When does a Dirac level dive? Critical couplings of the softened Coulomb field 1/(r⁴ + 0.0001)^(1/4) in two dimensions

In the continuum in two dimensions (ħ = c = 1, unit mass), the radial Dirac equations are G′ + κG/r = (1 + E − V)F and F′ − κF/r = (1 − E + V)G. Here V = −ζf, with f = 1/(r⁴ + 0.0001)^(1/4). For κ = −1/2, 1/2 and −3/2, bound the ζ at which the lowest level reaches the lower continuum, E = −1. Errors are relative to that ζ.

Bounds are rounded outwards (lower ones down, upper ones up). Errors come from the printed numbers.

At E = −1, eliminating F leaves the form ∫[(G′ + κG/r)²/(ζf) + (2 − ζf)G²] dr, which is positive until the level dives. Completing the square with any y(r) gives ζ ≥ inf L, where L = (2 + y′ − 2κy/r)/((1 + y²)f). Setting the form to zero for a trial G, with averages in G², gives ζ ≤ (1 + √(1 + PK))/P, with P = ⟨f⟩ and K = ⟨(G′/G + κ/r)²/f⟩. From a simple start, and with coefficients from convex optimization, each step adds the term that does best and can be rounded and proved in interval arithmetic, with near ties going to the shorter formula. A few of the others, picked by rank, are compared with it, using unrounded and uncertified optima. The tables give L at a few radii, the lower bound's error, and the time to round and prove it. Errors are measured from the middle of a validated node count's interval.

Take κ = −1/2.
1. With y = 0.8, L = (2 + 0.8/r)/(1.64f) ≥ 0.69, tightest at r ≈ 0.13.
2. Adding ln(1 + 10r) removes 86% of the error. That gain would be 99% as large with r/(0.5 + r) and 60% with r e^(−20r). The constant drops out. With y = 0.77 ln(1 + 10r), y′ + y/r = 0.77 ln(1 + 10r)/r + 7.7/(1 + 10r) and L ≥ 1.02, tightest at r ≈ 0.13.
3. Adding r e^(−20r) removes 65% of the error. That gain would be 88% as large with r/(0.0025 + r²) and under 1% with e^(−5r). With y = 0.748 ln(1 + 10r) − 3.2r e^(−20r), y′ + y/r = 0.748(ln(1 + 10r)/r + 10/(1 + 10r)) + (64r − 6.4)e^(−20r) and L ≥ 1.055, tightest at r ≈ 0, 0.12 and 0.74.
4. Adding √r removes 64% of the error. That gain would be 95% as large with r/√(0.0001 + r²) and 54% with 1/(0.01 + r). With y = 0.5 ln(1 + 10r) − 6r e^(−20r) + 0.613√r, y′ + y/r = 0.5 ln(1 + 10r)/r + 5/(1 + 10r) + (120r − 12)e^(−20r) + 0.9195/√r and L ≥ 1.0673, tightest at r ≈ 0.023, 0.11 and 0.95.
A node count gives 1.07412 < ζ < 1.07413.
step | L(0.02) | L(0.079) | L(0.19) | L(0.47) | L(1) | error | time
1 | 2.56 | 0.80 | 0.73 | 1.06 | 1.71 | 36% | 20 ms
2 | 1.514 | 1.083 | 1.038 | 1.043 | 1.031 | 5.0% | 40 ms
3 | 1.152 | 1.080 | 1.068 | 1.062 | 1.061 | 1.8% | 0.2 s
4 | 1.0694 | 1.0754 | 1.0744 | 1.0718 | 1.0677 | 0.64% | 0.2 s
G = √r e^(−3.5r) has P ≈ 4.82696 and K = ⟨3.5²/f⟩ ≈ 3.61459, so ζ ≤ 1.097 (2.1%).

Take κ = 1/2.
1. With y = −0.8, L = (2 + 0.8/r)/(1.64f) ≥ 0.69, tightest at r ≈ 0.13.
2. Adding 1/√r removes 86% of the error. That gain would be 99% as large with 1/(0.01 + r). With y = 1.2 − 0.73/√r, y′ − y/r = −1.2/r + 1.095/r^(3/2) and L ≥ 1.312, tightest at r ≈ 0.096 and 0.50.
3. Adding r/√(0.04 + r²) removes 59% of the error. That gain would be 98% as large with r/(0.1 + r). With y = 3.5 − 1.24/√r − 1.67r/√(0.04 + r²), y′ − y/r = −3.5/r + 1.86/r^(3/2) + 1.67r²/(0.04 + r²)^(3/2) and L ≥ 1.37, tightest at r ≈ 0.12 and 0.78.
A node count gives 1.4095 < ζ < 1.4096.
step | L(0.02) | L(0.072) | L(0.17) | L(0.43) | L(1) | error | time
1 | 2.56 | 0.85 | 0.72 | 1.01 | 1.71 | 51% | 20 ms
2 | 1.972 | 1.346 | 1.394 | 1.321 | 1.552 | 6.9% | 70 ms
3 | 1.588 | 1.396 | 1.378 | 1.430 | 1.394 | 2.8% | 0.2 s
G = r^(3/2) e^(−5.7r) has P ≈ 3.58513 and K = ⟨(2/r − 5.7)²/f⟩ ≈ 4.83696, so ζ ≤ 1.474 (4.6%). G = r³ e^(−14r^(1/3)) has P ≈ 3.03251 and K = ⟨(3.5/r − 14/(3r^(2/3)))²/f⟩ ≈ 3.27209, so ζ ≤ 1.420 (0.74%).

Take κ = −3/2.
1. With y = 0.9, L = (2 + 2.7/r)/(1.81f) ≥ 1.72, tightest at r ≈ 0.17.
2. Adding e^(−5r) removes 87% of the error. That gain would be 98% as large with 1/(0.2 + r). With y = 1.3 − 1.28e^(−5r), y′ + 3y/r = 3.9/r + 1.28(5 − 3/r)e^(−5r) and L ≥ 1.994, tightest at r ≈ 0.13 and 0.45.
3. Adding r e^(−2r) removes 35% of the error. That gain would be 52% as large with r/(0.25 + r²). With y = 2.2 − 2.2e^(−5r) − 4.06r e^(−2r), y′ + 3y/r = 6.6/r + (11 − 6.6/r)e^(−5r) + 8.12(r − 2)e^(−2r) and L ≥ 2.008, tightest at r ≈ 0.13 and 0.42.
A node count gives 2.03389 < ζ < 2.03390.
step | L(0.05) | L(0.12) | L(0.23) | L(0.47) | L(1) | error | time
1 | 3.14 | 1.79 | 1.76 | 2.01 | 2.60 | 15% | 20 ms
2 | 2.341 | 1.995 | 2.023 | 1.995 | 2.218 | 2.0% | 60 ms
3 | 2.366 | 2.013 | 2.025 | 2.010 | 2.049 | 1.3% | 0.1 s
G = r^(3/2) e^(−7.2r) has P ≈ 4.37632 and K = ⟨7.2²/f⟩ ≈ 14.6401, so ζ ≤ 2.072 (1.9%). G = r^(7/2) e^(−18r^(1/3)) has P ≈ 4.02052 and K = ⟨(2/r − 6/r^(2/3))²/f⟩ ≈ 12.6647, so ζ ≤ 2.0409 (0.34%).

The local and trial bounds alone prove that κ = −1/2 dives before κ = 1/2, and prove that κ = 1/2 dives before κ = −3/2.